Grand potential of free fermions on a three-dimensional net with coordination 4 and 6 at T = 1/2

The infinite net has sites A, B, C and D in each cell (r₁,r₂,r₃). The bonds are A–B, A–C, A–C(0,1,0), A–C(0,0,−1), A–D(−1,0,0), A–D(−1,0,−1), B–C(1,1,0), B–D, B–D(0,1,−1), C–D, C–D(0,0,−1) and their translates, where a bare letter means cell 0. Spinless fermions hop with the one-particle matrix h, whose elements are −1 on every bond, at zero chemical potential. With Boltzmann's constant 1, bound W = −T ln 2 − Ω, where Ω is the grand potential per site.

Bounds are rounded outwards (lower ones down, upper ones up), and the gaps between them come from the printed numbers.

Over h's eigenvalues ε, Ω = ⟨ε⟩/2 − T⟨ln 2cosh(ε/2T)⟩. So W is the mean of g(x) = (1/2) ln cosh(√x) over the spectrum of x = h². As a sum of T ln(1 + x/ν²) over Matsubara frequencies ν, g has derivatives of alternating sign. The largest absolute row sum of h is 6, so x ≤ 36.

Summing the squares in a row of hᵏ gives the diagonal of h²ᵏ.
At A and C, h²: 6×1² = 6; h⁴: 6² + 8×2² + 12×1² = 80; h⁶: 15² + 2×14² + 2×13² + 11² + 6² + 3×5² + 5×4² + 9×3² + 13×2² + 16×1² = 1416.
At B, h²: 4×1² = 4; h⁴: 4² + 4×2² + 12×1² = 44; h⁶: 4×11² + 2×5² + 2×4² + 8×3² + 16×2² + 14×1² = 716; h⁸: 44² + 2×36² + 2×35² + 4×23² + 6×22² + 2×16² + 2×14² + 2×12² + 2×10² + 2×8² + 2×7² + 4×6² + 6×5² + 14×4² + 16×3² + 14×2² + 18×1² = 14352.
At D, h²: 6×1² = 6; h⁴: 6² + 8×2² + 10×1² = 78; h⁶: 4×14² + 2×11² + 4×5² + 4×4² + 14×3² + 4×2² + 20×1² = 1352.

For k = 0, 1, …, the moments mₖ = ⟨xᵏ⟩ begin 1, 11/2, 141/2, 1225, 50213/2, 567488, 13651983, 342708032. The means of (36 − x)xᵏ begin 61/2, 255/2, 1313, 37987/2, 336346, 6777585.

A Gauss, Radau or Lobatto rule replaces the spectrum by a few weighted nodes with the same moments up to order K, fixing none, one or both ends of x's range as nodes. The others are the roots of a polynomial that is orthogonal under the weight which vanishes at those ends. The rule integrates a Hermite interpolant of g, whose remainder has one sign, so rules with a node at 0 give lower bounds and the others upper bounds.
K = 1: Lobatto gives (61/72) g(0) + (11/72) g(36), so W ≥ 0.405.
   Gauss gives g(11/2), so W ≤ 0.831.
K = 2: Radau gives (161/282) g(0) + (121/282) g(141/11), so W ≥ 0.619.
   Radau gives 0.9585 g(255/61) + (161/3882) g(36) ≈ 0.656 + 0.110, so W ≤ 0.766.
K = 3: Lobatto gives 0.5033 g(0) + 0.4817 g(2626/255) + 0.01498 g(36) ≈ 0 + 0.606 + 0.040, so W ≥ 0.646.
   Gauss, from the roots of 161x² − 3349x + 7069, gives 0.8057 g(2.384) + 0.1943 g(18.42) ≈ 0.361 + 0.350, so W ≤ 0.711.
K = 4: Radau, from the roots of 7069x² − 206893x + 1077533, gives 0.4065 g(0) + 0.4995 g(6.778) + 0.09402 g(22.49) ≈ 0 + 0.478 + 0.190, so W ≥ 0.668.
   Radau, from the roots of 95161x² − 1647577x + 2790809, gives 0.7437 g(1.903) + 0.24974 g(15.411) + 0.006556 g(36) ≈ 0.2781 + 0.4037 + 0.0174, so W ≤ 0.700.
K = 5: Lobatto, from the roots of x² − 25.7211x + 115.908, gives 0.3760 g(0) + 0.4947 g(5.826) + 0.1265 g(19.90) + 0.002810 g(36) ≈ 0 + 0.428 + 0.238 + 0.007, so W ≥ 0.673.
   Gauss, from the roots of 875972x³ − 31886849x² + 263516389x − 274382985, gives 0.6228 g(1.213) + 0.32048 g(10.423) + 0.05669 g(24.77) ≈ 0.160 + 0.407 + 0.121, so W ≤ 0.688.

Gaps are relative to the last row's midpoint, W ≈ 0.681, and some odd K are skipped.
K | W ≥ | W ≤ | gap/W
6 | 0.6778 | 0.6852 | 1.1%
7 | 0.6789 | 0.6827 | 0.56%
8 | 0.6802 | 0.6822 | 0.29%
10 | 0.68085 | 0.68138 | 0.078%
12 | 0.68102 | 0.68118 | 0.023%
14 | 0.681069 | 0.681113 | 0.0065%
These rules and 14 exact moments took 0.5 s. The high-temperature series begins 11/8 − 47/16 + 245/18 − 853621/10080 ≈ −72.64, with growing terms. Over a range of T, K = 8 gives:
T | W ≥ | W ≤
2 | 0.307558 | 0.307559
1 | 0.499437 | 0.499464
1/2 | 0.6802 | 0.6822
1/4 | 0.799 | 0.815
1/8 | 0.862 | 0.897

Now reverse the hopping's sign on the B–D(0,1,−1) and C–D(0,0,−1) bonds.
At A, h²: 6×1² = 6; h⁴: 6² + 5×2² + 12×1² = 68; h⁶: 13² + 12² + 3×11² + 10² + 3×3² + 15×2² + 25×1² = 888.
At B, h²: 4×1² = 4; h⁴: 4² + 3×2² + 12×1² = 40; h⁶: 2×11² + 2×9² + 4×3² + 10×2² + 20×1² = 500.
At C, h²: 6×1² = 6; h⁴: 6² + 4×2² + 12×1² = 64; h⁶: 13² + 2×11² + 2×10² + 9² + 5×3² + 13×2² + 23×1² = 812.
At D, h²: 6×1² = 6; h⁴: 6² + 4×2² + 10×1² = 62; h⁶: 12² + 11² + 3×10² + 9² + 8×3² + 2×2² + 30×1² = 756.
The moments become 1, 11/2, 117/2, 739, 20453/2, 150588, …, first differing at m₂. With the same K for both models, it takes K = 5 to prove that this lowers Ω, by W ≥ 0.697 against the old bound, W ≤ 0.688.